Weighted cluster bounds for the mass-imbalanced Hubbard model on a chain with triangles, hexagons and four sites per cell at n = 3/4

Spin-½ electrons move on an infinite one-dimensional lattice with sites A, B, C and D in each cell. Each cell's bonds, with the far end's cell offset in brackets, are of five types:
  α: A–C
  β: A–D
  γ: B–C
  δ: C–D
  ζ: A–B(1), B–A(1)
Coordination numbers are 4 for A, 3 for B and C, and 2 for D.

  H = Σ_bonds [−t↑ T↑_ij − t↓ T↓_ij] + Σ_sites U d_i,

with T↑_ij = c†_i↑ c_j↑ + h.c., T↓_ij = c†_i↓ c_j↓ + h.c., n_i = n_i↑ + n_i↓ and d_i = n_i↑ n_i↓. Here t↑ = 1, t↓ = 0.6 and U = 8. There are n = 3/4 electrons per site, or 3 per cell, with any magnetization, and e is the ground-state energy per site. How well do clusters of 2 to 8 sites bound e from below?

Bounds are rounded outwards (lower ones down, upper ones up), and levels are rounded down unless marked “about”. Gaps come from the printed numbers.

Single bonds. Sharing each site's terms equally among its bonds writes H − μ Σ n_i, with μ = 0.7, as a sum of two-site operators h.
  α, 1 per cell (1 = A, 2 = C): h = −T↑_12 − 0.6 T↓_12 + 2 d_1 + (8/3) d_2 − 0.175 n_1 − (7/30) n_2. With N = 0 to 4 electrons the lowest levels are 0, −1.2046, −1.2272, 0.6755 and 3.85.
  β, 1 per cell (1 = A, 2 = D): h = −T↑_12 − 0.6 T↓_12 + 2 d_1 + 4 d_2 − 0.175 n_1 − 0.35 n_2. The levels are 0, −1.2664, −1.2501, 0.8587 and 4.95.
  γ, 1 per cell (1 = B, 2 = C): h = −T↑_12 − 0.6 T↓_12 + (8/3)(d_1 + d_2) − (7/30)(n_1 + n_2). The levels are 0, −37/30, 13/15 − (4/15)√61 ≥ −1.2161, 29/30 and 4.4.
  δ, 1 per cell (1 = C, 2 = D): h = −T↑_12 − 0.6 T↓_12 + (8/3) d_1 + 4 d_2 − (7/30) n_1 − 0.35 n_2. The levels are 0, −1.2934, −1.2385, 1.2878 and 5.5.
  ζ, 2 per cell (1 = A, 2 = B): the same h as α.
A cell has ⟨Σ n_i⟩ = 3, so e ≥ [−1.2272 − 1.2664 − 1.2334 − 1.2934 + 2 × (−1.2272) + 0.7 × 3]/4 = −1.3437.

Upper bounds come from trial states. Uncorrelated sites, filled at random so as to minimize just the on-site terms, have energy 0. A Hartree–Fock state in a tripled cell (local spins up to 0.47, a net spin of 0.13 per site, densities that differ by up to 0.28 on equivalent sites) gives e ≤ −0.5550. Matrix-product states of bond dimension 16, 40 and 100 give e ≤ −0.6915, −0.7007 and −0.7027, the last with Sᶻ = 1/2 per cell. A gap is the distance from a lower bound to −0.7027, relative to the energy 0.7027 gained over the uncorrelated sites.

Anderson's clusters. Averaging a ground state over the lattice's symmetries keeps its energy and gives equivalent terms equal means. So if a cluster operator h has the same total coefficient, for each type of term, as one cell of H − μ Σ n_i, then 4e − 3μ = ⟨h⟩, which is at least the lowest level λ of h over all sectors of particle number and Sᶻ. Each bound has its own best μ, and a cluster's means refer to a mixture of the lowest states of h with the right density. Several clusters (I, II, …) may share h, and then their λ add. In equal sharing, each of them counts once for every symmetric copy that it has per cell. The table gives the lower bound on e when each total is shared equally, and when the shares are optimized. Sites are named by position, so B1 is site B of cell 1.
row | sites | shape | bonds | largest sector | equal weights | optimized | gap | seconds
(a) | A0 C0 D0; A0 B1 C1 | triangle; path | 1α 1β 1δ; 1γ 1ζ | 9 | −1.0904 | −1.0330 | 47% | 0.2
(b) | A0 B0 C0 D0; A0 C0 D0 B1 | triangle, one dangling site; triangle, one dangling site | 1α 1β 1γ 1δ; 1α 1β 1δ 1ζ | 36 | −1.0047 | −0.9149 | 30% | 0.5
(c) | A0 B0 C0 D0; A0 B1 C1 A2 | triangle, one dangling site; star | 1α 1β 1γ 1δ; 1γ 2ζ | 36 | −1.0298 | −0.8964 | 28% | 0.2
(d) | A0 B0 C0 D0 A1 | triangle, two dangling sites | 1α 1β 1γ 1δ 1ζ | 100 | −0.9926 | −0.9773 | 39% | 0.2
(e) | A0 B0 C0 D0 B1 | triangle, two dangling sites | 1α 1β 1γ 1δ 1ζ | 100 | −0.8826 | −0.8737 | 24% | 0.1
(f) | A0 B0 C0 D0 A1 B1 | triangle, three dangling sites | 1α 1β 1γ 1δ 2ζ | 400 | −0.8837 | −0.8511 | 21% | 0.7
(g) | B0 A1 B1 C1 D1 B2 | triangle, three dangling sites | 1α 1β 1γ 1δ 2ζ | 400 | −0.7769 | −0.7756 | 10% | 0.5
(h) | A0 B0 C0 D0 A1 B1 C1 | triangle, 6-ring | 2α 1β 2γ 1δ 2ζ | 1225 | −0.8716 | −0.8334 | 19% | 3
(i) | B0 C0 A1 B1 C1 D1 B2 | triangle, four dangling sites | 1α 1β 2γ 1δ 2ζ | 1225 | −0.8116 | −0.7677 | 9.3% | 3
(j) | A0 B0 C0 D0 A1 B1 C1 D1 | two triangles, 6-ring | 2α 2β 2γ 2δ 2ζ | 4900 | −0.8136 | −0.8136 | 16% | 8
With equal weights (f), (h), (i) and (j) each lose to some smaller cluster. Optimized, (g) with 6 sites beats every equal-weight row. At equal size, optimized (i) beats (h) despite having fewer bonds.

Number the sites as listed, from 1. Row (a) has bonds α 12, β 13, δ 23 in I and γ 23, ζ 12 in II. Its optimized weights, at μ = 1.82, round to
  h on I = −0.6 T↓_12 − 0.6 T↓_13 − 0.6 T↓_23 − T↑_12 − T↑_13 − T↑_23 + 3.62 d_1 + 5.79 d_2 + 8 d_3 − 1.35 n_1 − 1.38 n_2 − 1.82 n_3.
  h on II = −0.6 T↓_23 − 1.2 T↓_12 − T↑_23 − 2 T↑_12 + 4.38 d_1 + 8 d_2 + 2.21 d_3 − 0.47 n_1 − 1.82 n_2 − 0.44 n_3.
With 0, 1, 2, … electrons the lowest levels are about 0.00, −3.53, −5.299, −5.298, −3.04, 1.61, 8.31 on I; 0.00, −3.48, −4.293, −4.291, −2.51, 1.65, 9.13 on II. The proved minima give e ≥ [−5.2994 − 4.2930 + 1.82 × 3]/4 = −1.0331. A separate certificate, not shown, has less rounded coefficients, and its own minima over all particle numbers give −1.0330.

Row (e) has bonds α 13, β 14, γ 23, δ 34, ζ 15. Its optimized weights, at μ = 0.89, round to
  h = −0.6 T↓_13 − 0.6 T↓_14 − 0.6 T↓_23 − 0.6 T↓_34 − 1.2 T↓_15 − T↑_13 − T↑_14 − T↑_23 − T↑_34 − 2 T↑_15 + 8 d_1 + 2.06 d_2 + 5.94 d_5 + 8 d_3 + 8 d_4 − 0.89 n_1 − 0.21 n_2 − 0.68 n_5 − 0.89 n_3 − 0.89 n_4.
The levels are about 0.00, −3.58, −5.26, −6.166, −6.164, −5.73, −3.60, 1.59, 7.76, 15.95, 24.88. The proved minimum gives e ≥ [−6.1659 + 0.89 × 3]/4 ≥ −0.8740. A separate certificate with less rounded coefficients gives −0.8737.

Row (f) has bonds α 13, β 14, γ 23, δ 34, ζ 16 25. Its optimized weights, at μ = 1.18, round to
  h = −0.6 T↓_13 − 0.6 T↓_14 − 0.6 T↓_23 − 0.6 T↓_34 − 1.12 T↓_16 − 0.08 T↓_25 − T↑_13 − T↑_14 − T↑_23 − T↑_34 − 1.24 T↑_16 − 0.76 T↑_25 + 6.52 d_1 + 1.48 d_5 + 3.83 d_2 + 4.17 d_6 + 8 d_3 + 8 d_4 − 0.9 n_1 − 0.28 n_5 − 0.84 n_2 − 0.34 n_6 − 1.18 n_3 − 1.18 n_4.
The levels are about 0.00, −3.40, −5.16, −6.54, −6.946, −6.943, −6.64, −5.44, −2.19, 1.84, 7.23, 14.63, 22.56. The proved minimum gives e ≥ [−6.9463 + 1.18 × 3]/4 ≥ −0.8516. A separate certificate with less rounded coefficients gives −0.8511.

Row (g) has bonds α 24, β 25, γ 34, δ 45, ζ 12 26. In its certificate, at μ = 0.92, h is the sum over rows of the coefficient times the average of the operators.
operators | equal share | mean at equal shares (uncertified) | optimized coefficient, rounded
d_i on B, total 8:
  d_1, d_6 | 2/3 | 0.02 | 4.91
  d_3 | 1/3 | 0.02 | 3.09
n_i on B, total −0.92:
  n_1, n_6 | 2/3 | 0.80 | −0.47
  n_3 | 1/3 | 0.73 | −0.45
The terms that leave no choice add −T↑_24 − 0.6 T↓_24 − T↑_25 − 0.6 T↓_25 − T↑_34 − 0.6 T↓_34 − T↑_45 − 0.6 T↓_45 − 2(T↑_12 + T↑_26)/2 − 1.2(T↓_12 + T↓_26)/2 + 8 d_2 + 8 d_4 + 8 d_5 − 0.92 n_2 − 0.92 n_4 − 0.92 n_5.
The levels are about 0.00, −3.28, −4.72, −5.62, −5.862, −5.862, −5.38, −3.32, −0.72, 2.34, 8.14, 16.30, 24.64. The proved minimum gives e ≥ [−5.8623 + 0.92 × 3]/4 ≥ −0.7756. Equal weights let ⟨n_1⟩ exceed ⟨n_3⟩ by 0.07, and the optimum brings both to about 0.79.

The gap 0.0729 of (g) splits among the terms of H by the difference of their uncertified means:
term | coefficient per site | mean in the bound | in the best trial state | part of the gap
T↑_ij on α bonds | −0.25 | 0.3014 | 0.3768 | −0.019
T↓_ij on α bonds | −0.15 | 0.4035 | 0.5273 | −0.019
T↑_ij on β bonds | −0.25 | 0.3539 | 0.4301 | −0.019
T↓_ij on β bonds | −0.15 | 0.3404 | 0.4281 | −0.013
T↑_ij on γ bonds | −0.25 | 0.5225 | 0.3547 | 0.042
T↓_ij on γ bonds | −0.15 | 0.2589 | 0.1023 | 0.023
T↑_ij on δ bonds | −0.25 | 0.4401 | 0.4878 | −0.012
T↓_ij on δ bonds | −0.15 | 0.4187 | 0.4190 | −0.00005
T↑_ij on ζ bonds | −0.5 | 0.4863 | 0.3645 | 0.061
T↓_ij on ζ bonds | −0.3 | 0.2634 | 0.0901 | 0.052
d_i on A | 2 | 0.0279 | 0.0238 | −0.008
d_i on B | 2 | 0.0161 | 0.0075 | −0.017
d_i on C | 2 | 0.0233 | 0.0219 | −0.003
d_i on D | 2 | 0.0148 | 0.0171 | 0.005

Result: −0.7677 ≤ e ≤ −0.7027, a gap of 9.3%. The lower bound comes from row (i), by a separate certificate that is not shown. The best mean-field energy found, −0.5550, is too high by 0.1477 to 0.2127.